Matching powers in a factorization for a quartic potential on the line

(a) A particle on the line has H = −d²/dx² + V with V = x⁴/4 + |x|³/2 + x²/4 (ħ²/2m = 1). E₀ is its lowest energy. Choose the factorization so as to cancel as much of V as possible. Does it give E₀ exactly?
(b) As in (a), with V = 9x⁴/4 + 3|x|³/2 + x²/4 − 2|x|.
(c) As in (a), with V = 4x⁴ + 2|x|³ + x²/4 − 3|x|.

Bounds are rounded outwards (lower ones down, upper ones up). Gaps and percentages come from the rounded numbers as printed.

(a) The ground state has no node, so work among even states. By symmetry all formulas are written for x > 0.

For real W(x), integrating ‖ψ′ + Wψ‖² by parts gives H = A†A + U, with A = d/dx + W and U = V + W′ − W² (W(0) = 0 leaves no boundary term). As A†A ≥ 0, E₀ ≥ inf U, and a number lies under U if the difference can be written with no negative term. Take W = ax² + bx, and cancel the coefficients in U of
  x⁴: 1/4 − a² = 0, take a = 1/2
  x³: 1/2 − 2ab = 1/2 − b = 0, so b = 1/2

With W = x²/2 + x/2,
  W′ = x + 1/2 and W² = x⁴/4 + x³/2 + x²/4
  U = x + 1/2
  U − 1/2 = x ≥ 0
so E₀ ≥ 1/2 = 0.5, though not with equality, as U isn't constant.

It pays to cancel less. For W = x,
  W′ = 1 and W² = x²
  U = x⁴/4 + x³/2 − 3x²/4 + 1
  U − 5/6 = x⁴/4 + x³/2 − 3x²/4 + 1/6 = (x − 2/3)²(x²/4 + 5x/6 + 43/180) + (1/90)(x − 7/3)² ≥ 0
so E₀ ≥ 5/6 > 0.833.

Upper bound. The mean energy of any trial state is at least E₀. The state ψ = e^(−a²x²/2) has ⟨xⁿ⁺²⟩/⟨xⁿ⟩ = (n + 1)/(2a²) and ⟨x⟩ = 1/(√π·a), and kinetic energy a²/2. So ⟨H⟩ = a²/2 + 3/(16a⁴) + 1/(2√π·a³) + 1/(8a²), which has a minimum near a = 1.12, and a = 9/8 gives E₀ ≤ 81/128 + 256/2187 + 256/(729√π) + 8/81 < 1.047.

So 0.833 ≤ E₀ ≤ 1.047, a gap of 21% of the zero-point energy. Numerically (uncertified) E₀ ≈ 1.0390. On the same scale the lower bounds 0.500 and 0.833 miss it by 52% and 20%, and the upper by 0.77%.

(b) Take W = ax² + bx, and cancel the coefficients in U of
  x⁴: 9/4 − a² = 0, take a = 3/2
  x³: 3/2 − 2ab = 3/2 − 3b = 0, so b = 1/2

With W = 3x²/2 + x/2,
  W′ = 3x + 1/2 and W² = 9x⁴/4 + 3x³/2 + x²/4
  U = x + 1/2
  U − 1/2 = x ≥ 0
so E₀ ≥ 1/2 = 0.5, though not with equality, as U isn't constant.

It pays to cancel less. For W = 9x²/8 + 7x/8,
  W′ = 9x/4 + 7/8 and W² = 81x⁴/64 + 63x³/32 + 49x²/64
  U = 63x⁴/64 − 15x³/32 − 33x²/64 + x/4 + 7/8
  U − 17/20 = 63x⁴/64 − 15x³/32 − 33x²/64 + x/4 + 1/40 = x(x − 2/3)²(63x/64 + 27/32) + (5/32)(x − 2/5)² + x²/64 ≥ 0
so E₀ ≥ 17/20 = 0.85.

Upper bound. The state ψ = e^(−a²x²/2) has ⟨xⁿ⁺²⟩/⟨xⁿ⟩ = (n + 1)/(2a²) and ⟨x⟩ = 1/(√π·a), and kinetic energy a²/2. So ⟨H⟩ = a²/2 + 27/(16a⁴) + 3/(2√π·a³) + 1/(8a²) − 2/(√π·a), which has a minimum near a = 1.40, and a = 4/3 gives E₀ ≤ 8/9 + 2187/4096 + 81/(128√π) + 9/128 − 3/(2√π) < 1.004.

So 0.850 ≤ E₀ ≤ 1.004, a gap of 9.9% of the zero-point energy (1.55). Numerically (uncertified) E₀ ≈ 0.9331. On the same scale the lower bounds 0.500 and 0.850 miss it by 28% and 5.4%, and the upper by 4.6%.

(c) Take W = ax² + bx, and cancel the coefficients in U of
  x⁴: 4 − a² = 0, take a = 2
  x³: 2 − 2ab = 2 − 4b = 0, so b = 1/2

With W = 2x² + x/2,
  W′ = 4x + 1/2 and W² = 4x⁴ + 2x³ + x²/4
  U = x + 1/2
  U − 1/2 = x ≥ 0
so E₀ ≥ 1/2 = 0.5, though not with equality, as U isn't constant.

It pays to cancel less. For W = 5x²/3 + 5x/6,
  W′ = 10x/3 + 5/6 and W² = 25x⁴/9 + 25x³/9 + 25x²/36
  U = 11x⁴/9 − 7x³/9 − 4x²/9 + x/3 + 5/6
  U − 5/6 = 11x⁴/9 − 7x³/9 − 4x²/9 + x/3 = x(x − 2/3)²(11x/9 + 3/4) + 11x³/108 + x²/81 ≥ 0
so E₀ ≥ 5/6 > 0.833.

Upper bound. The state ψ = e^(−a²x²/2) has ⟨xⁿ⁺²⟩/⟨xⁿ⟩ = (n + 1)/(2a²) and ⟨x⟩ = 1/(√π·a), and kinetic energy a²/2. So ⟨H⟩ = a²/2 + 3/a⁴ + 2/(√π·a³) + 1/(8a²) − 3/(√π·a), which has a minimum near a = 1.51, and a = 3/2 gives E₀ ≤ 9/8 + 16/27 + 16/(27√π) + 1/18 − 2/√π < 0.980.

So 0.833 ≤ E₀ ≤ 0.980, a gap of 7.9% of the zero-point energy (1.86). Numerically (uncertified) E₀ ≈ 0.9039. On the same scale the lower bounds 0.500 and 0.833 miss it by 22% and 3.8%, and the upper by 4.1%.